Spectral gap of a quantum graph with 14 vertices and 22 wires

The wires are AJ, BD, BE, BM, CM, DF, DL, EH, FG, HK, KL, LN of length 1; AB, AC, CE, FH, FI, GI, GK, HJ, IK, JM of length 2. The Hamiltonian is −d²/dx², with ψ continuous and outgoing slopes that add up to zero at each vertex, so λ₁ = 0. Bound the gap λ₂. Then enclose the next levels.

Bounds are rounded outwards (lower ones down, upper ones up). Percentages and ratios come from the printed bounds.

Cutting LN disconnects the graph, so rearrangement compares it only with an interval of the same length 32 (Nicaise): λ₂ ≥ π²/1024 ≥ 0.00963.

From above, take ψ linear on each wire, with A = −11, B = −6, C = −11, D = 3, E = −5, F = 8, G = 11, H = 0, I = 12, J = −10, K = 7, L = 6, M = −10, N = 6.

wire | ℓ | ∫ψ′² | ∫ψ | ∫ψ²
AB | 2 | 25/2 | −17 | 446/3
AC | 2 | 0 | −22 | 242
AJ | 1 | 1 | −21/2 | 331/3
BD | 1 | 81 | −3/2 | 9
BE | 1 | 1 | −11/2 | 91/3
BM | 1 | 16 | −8 | 196/3
CE | 2 | 18 | −16 | 134
CM | 1 | 1 | −21/2 | 331/3
DF | 1 | 25 | 11/2 | 97/3
DL | 1 | 9 | 9/2 | 21
EH | 1 | 25 | −5/2 | 25/3
FG | 1 | 9 | 19/2 | 91
FH | 2 | 32 | 8 | 128/3
FI | 2 | 8 | 20 | 608/3
GI | 2 | 1/2 | 23 | 794/3
GK | 2 | 8 | 18 | 494/3
HJ | 2 | 50 | −10 | 200/3
HK | 1 | 49 | 7/2 | 49/3
IK | 2 | 25/2 | 19 | 554/3
JM | 2 | 0 | −20 | 200
KL | 1 | 1 | 13/2 | 127/3
LN | 1 | 0 | 6 | 36
all | 32 | 719/2 | 0 | 6670/3

Its mean is zero, so λ₂ ≤ (719/2)/(6670/3) = 2157/13340 ≤ 0.1617.

On all such functions, ∫ψ′² − 0.15∫ψ² has the diagonal (1.75, 3.25, 1.75, 2.85, 2.3, 2.7, 1.75, 2.7, 1.2, 1.75, 2.7, 2.85, 2.3, 0.95) and the off-diagonals −1.025 for ℓ = 1 and −0.55 for ℓ = 2. Of its pivots 1.75, 3.08, 1.57, 2.51, 1.67, 2.27, 1.29, 1.82, 0.509, 0.639, −1.78, 4.83, 0.570, 0.303, one is negative, so these functions' gap exceeds 0.15. The rest of a general ψ vanishes at the vertices, adds its energy without a cross term, and costs at least π²/4. By Cauchy–Schwarz, 1/λ₂ ≤ 1/0.15 + 4/π², so λ₂ ≥ 0.1414. Dividing the wires into equal elements, the same two arguments give:

length | nodes | lower | upper | width/upper | time
1 | 24 | 0.1539 | 0.1565 | 1.7% | 2 ms
1/2 | 56 | 0.15429 | 0.15491 | 0.40% | 5 ms
1/4 | 120 | 0.15437 | 0.15453 | 0.10% | 10 ms
1/8 | 248 | 0.154397 | 0.154435 | 0.025% | 50 ms

On a wire of length ℓ, a solution of energy k² is fixed by its end values, which allows an exact count. The number of levels below k² is Σ⌊kℓ/π⌋ plus the number of negative Gaussian pivots of the vertex matrix with diagonal Σ cot kℓ and off-diagonals −1/sin kℓ.

Here every kℓ is below π, so only the pivots count.

k | pivots, A to N | count
0.39294 | 4.41, 7.78, 3.93, 6.36, 4.19, 5.71, 3.22, 4.54, 1.15, 1.43, −7.30, 10.7, 0.721, 0.00030 | 1
0.39295 | 4.41, 7.78, 3.93, 6.36, 4.19, 5.71, 3.22, 4.54, 1.15, 1.43, −7.30, 10.7, 0.721, −0.00089 | 2

The count alone gives 0.1544018 ≤ λ₂ ≤ 0.1544098, and its lower bound is 16 times the first one.

The same count encloses the next levels, here beside Friedlander's lower bound (nπ/64)² and the levels ((n − 1)π/32)² of an interval, which are no bound in general.

n | Friedlander | interval | lower | upper
3 | 0.0216 | 0.0386 | 0.5638 | 0.5639
4 | 0.0385 | 0.0867 | 0.7253 | 0.7255
5 | 0.0602 | 0.154 | 0.7882 | 0.7883
6 | 0.0867 | 0.241 | 0.9197 | 0.9198
7 | 0.118 | 0.347 | 1.096 | 1.097
8 | 0.154 | 0.472 | 1.127 | 1.128
9 | 0.195 | 0.617 | 1.226 | 1.227
10 | 0.240 | 0.781 | 1.587 | 1.588
11 | 0.291 | 0.964 | 2.099 | 2.100
12 | 0.346 | 1.17 | 2.337 | 2.338